Anisotropic Rabi model with a Kerr term: seventh level of a sector

A doublet (σz = ±1, σ₊ = σ₋† = |↑⟩⟨↓|) couples to an untruncated oscillator a. In units of a's quantum,
H = a†a + 2.5σz + 0.25a†²a² + (aσ₊ + a†σ₋) + 0.4(a†σ₊ + aσ₋).
Enclose the seventh-lowest eigenvalue E among the states that H connects to |0,↑⟩ (no quanta).

Bounds are rounded outwards (lower ones down, upper ones up). Gaps and percentage errors come from the printed numbers.

aσ₋ annihilates |0,↑⟩, and a†σ₋ and a†σ₊ alternately generate |0,↑⟩, |1,↓⟩, |2,↑⟩, |3,↓⟩, |4,↑⟩, …. In this chain d(n) = ⟨n|H|n⟩ and β(n) = ⟨n−1|H|n⟩², counting sites from 0.
|2j,↑⟩: d(2j) = 2j + 2.5 + 0.25(2j)(2j−1) = j² + 1.5j + 2.5, β(2j) = 0.16(2j).
|2j+1,↓⟩: d(2j+1) = (2j+1) − 2.5 + 0.25(2j+1)(2j) = j² + 2.5j − 1.5, β(2j+1) = 2j+1.
Thus d = 2.5, −1.5, 5, 2, 9.5, 7.5, 16, 15, … and β = 0, 1, 0.32, 3, 0.64, 5, 0.96, 7, ….

For any weight q > 0, a link can lower the energy by at most qψ(n)² + (β/q)ψ(n−1)², by a completed square. So H ≥ diag R, with R(n) = d(n) − q(n) − β(n+1)/q(n+1) and q(0) = 0. For the tail, q(2j) = 0.8(2j) and q(2j+1) = 0.25(2j+1) give
R(2j) = j² + 1.5j + 2.5 − 0.8(2j) − 4 = j² − 0.1j − 1.5,
R(2j+1) = j² + 2.5j − 1.5 − 0.25(2j+1) − 0.2 = j² + 2j − 1.95.
Beyond site 9, R(n) ≥ R(10) = 23 ≥ x = 12.834, so there the pivots of H − x, eliminated inwards by p(n) = d(n) − x − β(n+1)/p(n+1), are at least q(n). From q(10) = 8, rounding down:
p(9): 11.666 − 1.6/8 → 11.466
p(8): 11.666 − 9/11.466 → 10.881
p(7): 2.166 − 1.28/10.881 → 2.048
p(6): 3.166 − 7/2.048 → −0.252
p(5): −5.334 + 0.96/0.252 → −1.525
p(4): −3.334 + 5/1.525 → −0.056
p(3): −10.834 + 0.64/0.056 → 0.594
p(2): −7.834 − 3/0.594 → −12.885
p(1): −14.334 + 0.32/12.885 → −14.31
p(0): −10.334 + 1/14.31 → −10.265
With six negative pivots, Sylvester's law of inertia allows at most six levels below x, so E ≥ 12.834.

Cutting the chain after site 9 can only raise each level (Ritz). At x = 12.836, rounding up:
p(9): 11.664 → 11.664
p(8): 11.664 − 9/11.664 → 10.893
p(7): 2.164 − 1.28/10.893 → 2.047
p(6): 3.164 − 7/2.047 → −0.255
p(5): −5.336 + 0.96/0.255 → −1.571
p(4): −3.336 + 5/1.571 → −0.153
p(3): −10.836 + 0.64/0.153 → −6.652
p(2): −7.836 + 3/6.652 → −7.385
p(1): −14.336 + 0.32/7.385 → −14.292
p(0): −10.336 + 1/14.292 → −10.266
Seven are negative, so E < 12.836.

Likewise, with more digits and enough sites to converge, for levels 1 to 8:
level | uncoupled | lower | upper
1 | −1.5 | −1.7868 | −1.7867
2 | 2 | 1.1538 | 1.1539
3 | 2.5 | 2.7331 | 2.7332
4 | 5 | 5.7138 | 5.7139
5 | 7.5 | 6.1083 | 6.1084
6 | 9.5 | 10.9229 | 10.9230
7 | 15 | 12.8343 | 12.8344
8 | 16 | 18.1486 | 18.1487
Levels 4 and 5 stay at least 0.394 apart.

Levels 6 to 8 have the mean spacing D ≈ 3.61. Each row is a separate certificate, whose pivots keep more digits than the worked ones.
last site kept | lower (pivots) | upper (chain cut there) | gap/D | time
6 | 12.31 | 16.13 | 1.1 | 3 ms
7 | 12.78 | 12.91 | 0.036 | 2 ms
8 | 12.804 | 12.840 | 0.010 | 2 ms
9 | 12.834307 | 12.834395 | 2.4e-5 | 6 ms
10 | 12.8343568 | 12.8343638 | 1.9e-6 | 3 ms
11 | 12.8343630891 | 12.8343630953 | 1.7e-9 | 3 ms

The uncertified eigenvector's largest weights are 59.9% on |7,↓⟩, 35.9% on |6,↑⟩ and 2.4% on |5,↓⟩, with ⟨a†a⟩ ≈ 6.57 and ⟨σz⟩ ≈ −0.247. Second-order perturbation theory about site 7 gives 15 − 7/1 − 1.28/9.5 ≈ 7.865, which is too low by 138% of D.